Slowest relaxation of a stirred mixture of 4 species

N particles react by
2A ⇌ A + B, k = 1 forward, 1 back
A + C ⇌ B + C, k = 1 forward, 1 back
A + D ⇌ B + D, k = 1 forward, 1 back
A + D ⇌ 2C, k = 1 forward, 1 back
at rates k·nn′/N, or k·n(n − 1)/N for like reactants. Bound the master equation's least nonzero decay rate Δ, over all compositions, as N → ∞.

All bounds are rounded outwards (lower ones down, upper ones up). The percentage width comes from the printed bounds.

Write dp/dt = −Hp/N. Detailed balance holds at A:B:C:D = 1:1:1:1, so H is similar to a sum of positive terms hᵢⱼ, one for each pair of particles. It conserves n(C) + 2n(D). Two particles: H = [[2,−1], [−2,1]] on AA,AB; H = [[1,−1], [−1,1]] on AC,BC; H = [[2,−1,−2], [−1,1,0], [−1,0,2]] on AD,BD,CC; and H = 0 on any other pair. So a pair term has norm at most 3.619.

Upper bounds. The fractions obey a′ = −a² + ab − ac − 2ad + bc + bd + c², b′ = a² − ab + ac + ad − bc − bd, c′ = 2ad − 2c², d′ = −ad + c². Near an equilibrium, linear observables are eigenfunctions up to an error of order 1/√N, so each nonzero eigenvalue x of the linearized dynamics is at least Δ. Among the species present, its matrix is minus the Jacobian. For absent species it is instead minus the rate matrix of one such particle in that background, which counts as lost when a reaction leaves two of them. A search for equilibria with low x gave these examples. By composition A:B:C:D,
0:1:0:0 has [[1,0,0,0], [0,0,0,0], [0,0,1,0], [0,0,0,1]], x(x − 1)³ = 0, so Δ ≤ 1.
0:0:0:1 has [[2,−1,0,0], [−1,1,0,0], [0,0,0,0], [0,0,0,0]], x²(x² − 3x + 1) = 0, so Δ ≤ (3 − √5)/2 ≤ 0.381967.
1:1:0:0 has [[1,−1,0,0], [−1,1,0,0], [0,0,0,0], [0,0,0,1]]/2, x²(2x − 1)(x − 1) = 0, so Δ ≤ 1/2.
1:1:6:36 has [[79,−43,−12,1], [−43,43,0,0], [−72,0,24,−2], [36,0,−12,1]]/44, x²(968x² − 3234x + 1849) = 0, so Δ ≤ 0.7323.
1:1:1:1 has [[4,−3,−2,1], [−3,3,0,0], [−2,0,4,−2], [1,0,−2,1]]/4, x²(16x² − 48x + 33) = 0, so Δ ≤ (6 − √3)/4 ≤ 1.067.
1:1:2:4 has [[11,−7,−4,1], [−7,7,0,0], [−8,0,8,−2], [4,0,−4,1]]/8, x²(32x² − 108x + 77) = 0, so Δ ≤ (27 − √113)/16 ≤ 1.024.

Lower bounds. H² sums products of pair terms that coincide (≥ 0), share one particle (T) or are disjoint (R ≥ 0). If T + tR ≥ κH for n particles and some fixed t, averaging over the n-subsets of N particles gives T + tR(n − 3)/(N − 3) ≥ κH(N − 2)/(n − 2). For large N the left side is at most H², so Δ ≥ κ/(n − 2). For n = 3, κ is the least generalized eigenvalue away from the zero mode. On the classes of connected states on which H acts:
AAA,AAB,ABB: H = [[6,−2,0], [−6,4,−2], [0,−2,2]], T = [[30,−14,4], [−42,20,−6], [12,−6,2]], κ² − 6κ + 1 = 0, κ = 3 − 2√2
AAC,ABC,BBC: H = [[4,−2,0], [−4,3,−2], [0,−1,2]], T = [[14,−9,4], [−18,12,−6], [4,−3,2]], 2κ² − 9κ + 3 = 0, κ = (9 − √57)/4
AAD,ABD,ACC,BBD,BCC: H = [[6,−2,−2,0,0], [−4,4,0,−2,−2], [−2,0,4,0,−2], [0,−1,0,2,0], [0,−1,−2,0,4]], T = [[28,−14,−12,4,8], [−28,16,10,−6,−8], [−12,5,14,0,−12], [4,−3,0,2,0], [8,−4,−12,0,12]], 7κ⁴ − 69κ³ + 184κ² − 122κ + 20 = 0, κ = 0.2488
ACD,BCD,CCC: H = [[3,−2,−6], [−2,2,0], [−1,0,6]], T = [[10,−5,−30], [−5,4,6], [−5,1,24]], 2κ² − 12κ + 15 = 0, κ = (6 − √6)/2
ADD,BDD,CCD: H = [[4,−2,−2], [−2,2,0], [−2,0,2]], T = [[10,−6,−4], [−6,4,2], [−4,2,2]], κ² − 3κ + 1 = 0, κ = (3 − √5)/2
So Δ ≥ 0.171.
For n = 4, t = 1, κ is the least generalized eigenvalue away from the zero mode. On the worst classes of connected states on which H acts:
AAAA,AAAB,AABB,ABBB: H = [[12,−3,0,0], [−12,9,−4,0], [0,−6,6,−3], [0,0,−2,3]], T + R = [[144,−54,12,0], [−216,114,−48,12], [72,−72,48,−18], [0,12,−12,6]], (κ − 6)(κ² − 15κ + 6) = 0, κ = (15 − √201)/2
AAAC,AABC,ABBC,BBBC: H = [[9,−3,0,0], [−9,7,−4,0], [0,−4,5,−3], [0,0,−1,3]], T + R = [[84,−40,12,0], [−120,74,−38,12], [36,−38,32,−18], [0,4,−6,6]], 6κ³ − 101κ² + 390κ − 248 = 0, κ = 0.7899
AAAD,AABD,AACC,ABBD,ABCC,BBBD,BBCC: H = [[12,−3,−2,0,0,0,0], [−9,9,0,−4,−2,0,0], [−3,0,8,0,−3,0,0], [0,−4,0,6,0,−3,−2], [0,−2,−6,0,7,0,−4], [0,0,0,−1,0,3,0], [0,0,0,−1,−2,0,6]], T + R = [[138,−54,−32,12,12,0,0], [−162,100,28,−48,−24,12,16], [−48,14,68,0,−38,0,12], [36,−48,0,40,10,−18,−16], [36,−24,−76,10,62,0,−44], [0,4,0,−6,0,6,0], [0,8,12,−8,−22,0,32]], 333κ⁶ − 11835κ⁵ + 152414κ⁴ − 882652κ³ + 2298456κ² − 2361136κ + 745248 = 0, κ = 0.5662
AACD,ABCD,ACCC,BBCD,BCCC: H = [[8,−3,−6,0,0], [−6,6,0,−4,−6], [−2,0,9,0,−3], [0,−2,0,4,0], [0,−1,−3,0,9]], T + R = [[70,−34,−78,12,36], [−68,52,48,−30,−66], [−26,8,78,0,−48], [12,−15,0,16,6], [12,−11,−48,2,72]], 26κ⁴ − 676κ³ + 5942κ² − 20755κ + 23732 = 0, κ = 2.277
AADD,ABDD,ACCD,BBDD,BCCD,CCCC: H = [[10,−3,−2,0,0,0], [−6,7,0,−4,−2,0], [−4,0,6,0,−3,−12], [0,−2,0,4,0,0], [0,−2,−3,0,5,0], [0,0,−1,0,0,12]], T + R = [[92,−42,−24,12,12,24], [−84,58,16,−32,−16,0], [−48,16,48,0,−26,−168], [12,−16,0,16,2,0], [24,−16,−26,4,26,24], [4,0,−14,0,2,120]], 30κ⁵ − 928κ⁴ + 10305κ³ − 49670κ² + 99676κ − 58664 = 0, κ = 0.9736
ADDD,BDDD,CCDD: H = [[6,−3,−2], [−3,3,0], [−3,0,2]], T + R = [[30,−18,−8], [−18,12,4], [−12,6,4]], κ² − 6κ + 4 = 0, κ = 3 − √5
So Δ ≥ 0.205.

Lower bounds on Δ as n grows. Knabe's version uses only the n-particle gap ε and the pair term's norm, and the other columns are κ/(n − 2):
n | largest matrix | gap ε of H ≥ | Knabe (ε − 3.619)/(n − 2) | t = 0 | t = 1 | t = 100 | seconds
3 | 5 | 1.817 | none | 0.171 | 0.171 | 0.171 | 0.05
4 | 7 | 2.3 | none | 0.171 | 0.205 | 0.327 | 0.06
5 | 9 | 2.826 | none | 0.171 | 0.239 | 0.381965 | 0.07
7 | 15 | 3.675 | 0.0112 | 0.171 | 0.306 | 0.381965 | 0.1
10 | 26 | 4.843 | 0.153 | 0.171 | 0.381965 | 0.381965 | 0.2
15 | 51 | 6.768 | 0.242 | 0.171 | 0.381965 | 0.381965 | 0.4
25 | 126 | 10.59 | 0.303 | 0.171 | 0.381965 | 0.381965 | 1

So 0.381965 ≤ Δ ≤ 0.381967, a width of under 0.001% of the upper bound. A worst state (uncertified) at n = 25, t = 100 has mean composition 1:3:1:95%, against 0:0:0:100% for the best equilibrium above.